A donor in a prolate valley and a parabolic well

The masses along x, y and z are 1, 1 and 5. In effective atomic units H = ½p_x² + ½p_y² + 0.1p_z² + 0.9z² − 1/r. Enclose E, the lowest level with L_z = m = 0 and even parity under z → −z, in the 3D continuum.

Bounds are rounded outwards (lower ones down, upper ones up). Gaps and percentages come from the printed numbers.

Without the attraction the spectrum starts at E₀ = 0.3, the zero-point energy of the well.

Lowering every inverse mass to 0.2 and dropping the harmonic term leaves a Coulomb level with n = 1, so E ≥ −1/(2·0.2·1²) ≥ −2.5000. The kinetic energy contains 0.1(p_x² + p_y² + p_z²) and 0.4(p_x² + p_y²). Each can take part of the charge, as a Coulomb problem in 3 and 2 dimensions with n ≥ 1 and 1/2. Shares in the ratio 0.2 : 0.2 give E ≥ −1/0.8 ≥ −1.2500. From above, the trial function e^(−λr) with nℓ = 1s has ⟨H⟩ = (11/30)λ² − λ + 0.9/λ², and λ = 1.8 gives E ≤ −0.3342.

To prove E ≥ ε, show that H − ε has no negative eigenvalue. For a share t of the kinetic energy, write H − ε = [t(p² + λ²)/2 − 1/r] + W. The bracket is diagonal in the Sturmians, which are Coulomb functions with the common exponent λ and ⟨1/r⟩ = 1. Its entries are tλn − 1, with n = radial nodes + ℓ + 1, so only the first few are negative. W is a sum of squares ‖Xψ‖². Projecting each Xψ on a few Sturmians can only lower it, and leaves a finite matrix (Bazley–Fox).

Take t = 0.2, λ = 3.1 and ε = −0.9611, so that W = 0.4(p_x² + p_y²) + 0.9z² + 0.0001. Drop the last term, which is positive. Let c₁ to c₈ be ψ's coefficients on (nℓ) = 1s, 2s, 3s, 3d, 4s, 4d, 5s, 5d. The bracket is nonnegative on all others, and on these it gives
  −0.38c₁² + 0.24c₂² + 0.86c₃² + 0.86c₄² + 1.48c₅² + 1.48c₆² + 2.1c₇² + 2.1c₈².
Projected on n ≤ 3, the term in p_x² + p_y² adds
  0.7440(c₁ + (√2/3)c₂ − (√3/3)c₃ + (√6/3)c₄ − (1/3)c₅ + (1/3)c₆)²
  + 0.8267(c₂ − (√2/2)c₅ + (√2/2)c₆)².
The term in z² adds
  0.03021(c₁ − (3√2/2)c₂ + √3 c₃ + √6 c₄ − (1/2)c₅ − c₆)²
  + 0.07553(c₂ − √6 c₃ − (4√3/5)c₄ + (3√2/2)c₅ + (9√2/5)c₆ − (√10/5)c₇ − (2√7/5)c₈)².
The sum has the diagonal 0.394, 1.44, 1.65, 1.68, 2.32, 2.50, 2.13, 2.18. Eliminating c₈ down to c₁ gives the pivots 2.18, 2.13, 2.47, 2.30, 1.58, 1.42, 0.911, 0.0033. With no negative pivots, E ≥ −0.9611.

Now every square is projected on n ≤ N + 1 and ℓ ≤ max ℓ + 1. The upper bound is Rayleigh–Ritz's on n ≤ N, with its own λ, and both are checked in interval arithmetic.
N | max ℓ | functions | λ | t | lower | upper | gap/binding | seconds, given λ
1 | 0 | 1 | 3.5 | 0.17 | −1.01 | −0.33 | 0.69 | 0.05
2 | 1 | 2 | 3 | 0.19 | −0.98 | −0.35 | 0.64 | 0.06
3 | 2 | 4 | 3.5 | 0.138 | −0.754 | −0.621 | 0.14 | 0.05
5 | 4 | 9 | 4 | 0.1 | −0.704 | −0.668 | 0.037 | 0.05
7 | 6 | 16 | 4 | 0.1 | −0.6895 | −0.6785 | 0.011 | 0.05
10 | 9 | 30 | 5 | 0.07 | −0.6848 | −0.68168 | 0.0032 | 0.06
14 | 13 | 56 | 6 | 0.05 | −0.68316 | −0.682434 | 7.4e-4 | 0.07
20 | 17 | 108 | 8 | 0.029 | −0.68271 | −0.682517 | 2.0e-4 | 0.09
28 | 21 | 198 | 8 | 0.029 | −0.682579 | −0.6825260 | 5.4e-5 | 0.1
40 | 27 | 378 | 12 | 0.013 | −0.682541 | −0.6825274 | 1.4e-5 | 0.3
55 | 35 | 684 | 15 | 0.0086 | −0.6825314 | −0.6825276 | 3.9e-6 | 1
λ and t are only roughly tuned in each row, so a row can do worse than an earlier bound. The binding energy obeys 0.9825276 ≤ E₀ − E ≤ 0.9825314, and relative gaps use its lower end. The earlier lower bounds fall short of the best upper one by 185% (heaviest mass), 58% (split charge) and 28% (the worked projection).

At N = 28 and ε = −0.682579, W = 0.4855(p_x² + p_y²) + 0.0855|p_z − 3iz|² + 0.1305z² + 0.011079. Without the term in p_x² + p_y², the bound is −8.1; without |p_z − 3iz|², the bound is −0.89; without z², the bound is −0.696.

Keeping only the lowest angular momenta, at N = 28 and the same λ, with t searched afresh:
max ℓ | its weight in ψ at N = 55 (uncertified) | lower | upper
0 | 0.8497 | −0.95 | −0.36
2 | 0.1281 | −0.712 | −0.624
4 | 0.0185 | −0.6872 | −0.670
6 | 0.0030 | −0.68342 | −0.6798
8 | 5.6e-4 | −0.68276 | −0.68190

The best Ritz function's moments (uncertified), with the first trial's in brackets, are ⟨1/r⟩ ≈ 1.72 (1.80), ⟨x² + y²⟩ ≈ 0.991 (0.617), ⟨z²⟩ ≈ 0.0981 (0.309), ⟨p_x² + p_y²⟩ ≈ 1.34 (2.16) and ⟨p_z²⟩ ≈ 2.80 (1.08).

Other levels, bounded the same way:
sector | level | lower | upper | level − E ≥ | ≤
m = 1, even in z | 1 | 0.09148 | 0.09199 | 0.77400 | 0.77453

Varying the coefficient of z²:
coefficient of z² | E₀ | binding at least | at most
0.144 | 0.12 | 0.88920 | 0.88922
0.576 | 0.24 | 0.95609 | 0.95611
0.9 | 0.3 | 0.98252 | 0.98254
2.304 | 0.48 | 1.04498 | 1.04500